Young-diagram inequalities for the SU(3) dimer–plaquette chain

For each n ∈ ℤ, the sites aₙ, bₙ, cₙ and dₙ have three states (colours), P swaps two sites, and

H = Σₙ [4 [P(aₙ, bₙ) + P(aₙ, cₙ) + P(bₙ, dₙ) + P(cₙ, dₙ)] + P(bₙ, cₙ) + 8 P(dₙ, aₙ₊₁)].

Bound the ground-state energy per cell, e, in exact rationals.

Bounds and percentage ranges are rounded outwards (lower ends down, upper ends up), but values after ≈ are rounded to the nearest. The gap and percentages come from the printed bounds.

Averaged over n, let x = ⟨P(aₙ, bₙ) + P(aₙ, cₙ) + P(bₙ, dₙ) + P(cₙ, dₙ)⟩/4, y = ⟨P(bₙ, cₙ)⟩ and z = ⟨P(dₙ, aₙ₊₁)⟩, so that e = 16x + y + 8z. A block here is two groups of sites, with one coupling inside each and one between them. The sum P(A) of all swaps in a group equals Σ(column − row) over the boxes of its Young diagram, which has at most three rows and is written by row lengths. The swaps across are P(A; B) = P(A ∪ B) − P(A) − P(B), and α⊗β → γ gives the diagrams of A, B and A ∪ B. A block's lowest level, averaged over its images under the lattice's symmetries, is a linear inequality on the means, and a linear program combines these.

Single bonds give x ≥ −1, y ≥ −1 and z ≥ −1, so e ≥ −16 − 1 − 8 = −25. Such blocks of three gain nothing in x, y and z alone.

Blocks of four sites:
- P(a₁, d₁; b₁, c₁) is least for [11]⊗[2] → [211], at −2 + 1 − 1 = −2, tied with [2]⊗[11] → [211] and [2]⊗[2] → [22], so x ≥ −1/2 (the last optimum had −1).
Then e = 16x + y + 8z ≥ −8 − 1 − 8 = −17. An optimal point is x = −1/2, y = −1, z = −1. Such blocks of five or six gain nothing in x, y and z alone.

Bring in the uncoupled p = ⟨P(bₙ, aₙ₊₁) + P(cₙ, aₙ₊₁) + P(dₙ, bₙ₊₁) + P(dₙ, cₙ₊₁)⟩/4, which must cancel in the end:
- P(b₁, c₁, d₁, a₂) is least in [211], at −1 − 2 + 1 = −2, so 2x + y + z + 2p ≥ −2.
- 2P(c₁, a₂; d₁) − P(c₁, a₂) is least for [11]⊗[1] → [111], at 2(−3 + 1) − (−1) = −3, tied with [2]⊗[1] → [21], so 2x + 2z − p ≥ −3.
Then e = 10x + (2x + y + z + 2p) + 2(2x + 2z − p) + 3z ≥ −5 − 2 − 6 − 3 = −16. An optimal point is x = −1/2, y = 0, z = −1, p = 0.

Bring in the uncoupled q = ⟨P(bₙ, cₙ₊₁) + P(cₙ, bₙ₊₁)⟩/2 and r = ⟨P(bₙ, bₙ₊₁) + P(cₙ, cₙ₊₁)⟩/2, which must cancel in the end:
- 4P(b₁, c₁, b₂, c₂; d₁, a₂) + P(b₁, c₁, b₂, c₂) + 7P(d₁, a₂) is least for [211]⊗[11] → [222], at 4(−3 + 2 + 1) + (−2) + 7×(−1) = −9, tied with [22]⊗[2] → [222], [31]⊗[11] → [321] and [4]⊗[11] → [411], so 16x + 2y + 7z + 16p + 2q + 2r ≥ −9.
- −3P(b₁, c₁, d₁; b₂, c₂) + P(b₁, c₁, d₁) + 3P(b₂, c₂) is least for [111]⊗[11] → [221], at −3(−2 + 3 + 1) + (−3) + 3×(−1) = −12, tied with [21]⊗[11] → [32] and [3]⊗[2] → [5], so x + 2y − 3p − 3q − 3r ≥ −6.
Then e = (328/55)x + (5/11)(2x + y + z + 2p) + (9/55)(16x + 2y + 7z + 16p + 2q + 2r) + (6/55)(x + 2y − 3p − 3q − 3r) + (16/5)(2x + 2z − p) ≥ −164/55 − 10/11 − 81/55 − 36/55 − 48/5 = −859/55 ≈ −15.6182. An optimal point is x = −1/2, y = −7/11, z = −48/55, p = 14/55, q = 219/220, r = 7/44.

All two-group blocks of up to six among seven consecutive sites (ordered a₁, b₁, c₁, d₁, a₂, …), with 11 unknowns, give e ≥ −265/17 ≈ −15.5882 from 6 inequalities, a separate certificate that is not printed. The uncoupled p, q and r were picked with hindsight, by trying subsets of the means in this program's certificate.

From above, take products of antisymmetrized blocks. A swap is −1 inside one, and between blocks its mean is the chance of equal colours. Periods of 1, 2 and 3 cells were searched.
- Single sites, repeated every two cells: give colour 1 to a₁, d₁, b₂, colour 2 to b₁, a₂, d₂ and colour 3 to c₁, c₂. Then x = 0, y = 0 and z = 0, so e ≤ 0.
- Pairs, repeated every cell: antisymmetrize d₁a₂ in colours {1, 2}; give colour 3 to b₁, c₁. Then x = 0, y = 1 and z = −1, so e ≤ −7.
- Up to three sites, repeated every three cells: antisymmetrize a₁b₁c₁ in a singlet, d₁a₂b₂ in a singlet, c₂d₂a₃ in a singlet and b₃c₃d₃ in a singlet. Then x = (−6×1 + 6×1/3)/12 = −1/3, y = (−2×1 + 1/3)/3 = −5/9 and z = (−2×1 + 1/3)/3 = −5/9, so e ≤ −31/3 ≈ −10.3333.

Numerically, weighted clusters of 9 sites certify e ≥ −13.152 (0.4 s for the best cluster tried), and a matrix-product state of bond dimension 32 certifies e ≤ −12.72599 (4 s). The gap between the rational bounds −265/17 (from all two-group blocks) and −31/3 is 5.25, about 25% of the best upper bound's depth below the infinite-temperature energy of 25/3. By the numerical bounds, the rational lower bound's own error is 46 to 55% of that gap.

The matrix-product state has x = −0.4055, y = −0.3333, z = −0.7381, p = 0.1772, q = 0.3556 and r = 0.3556 (uncertified). Its excess over −859/55 is the sum of each inequality's slack times its multiplier:

inequality | slack | multiplier | product
x ≥ −1/2 | 0.0945 | 328/55 | 0.5636
2x + y + z + 2p ≥ −2 | 0.4720 | 5/11 | 0.2145
16x + 2y + 7z + 16p + 2q + 2r ≥ −9 | 0.9363 | 9/55 | 0.1532
x + 2y − 3p − 3q − 3r ≥ −6 | 2.2627 | 6/55 | 0.2468
2x + 2z − p ≥ −3 | 0.5356 | 16/5 | 1.7139

These products, from the rounded means, add up to 2.8920.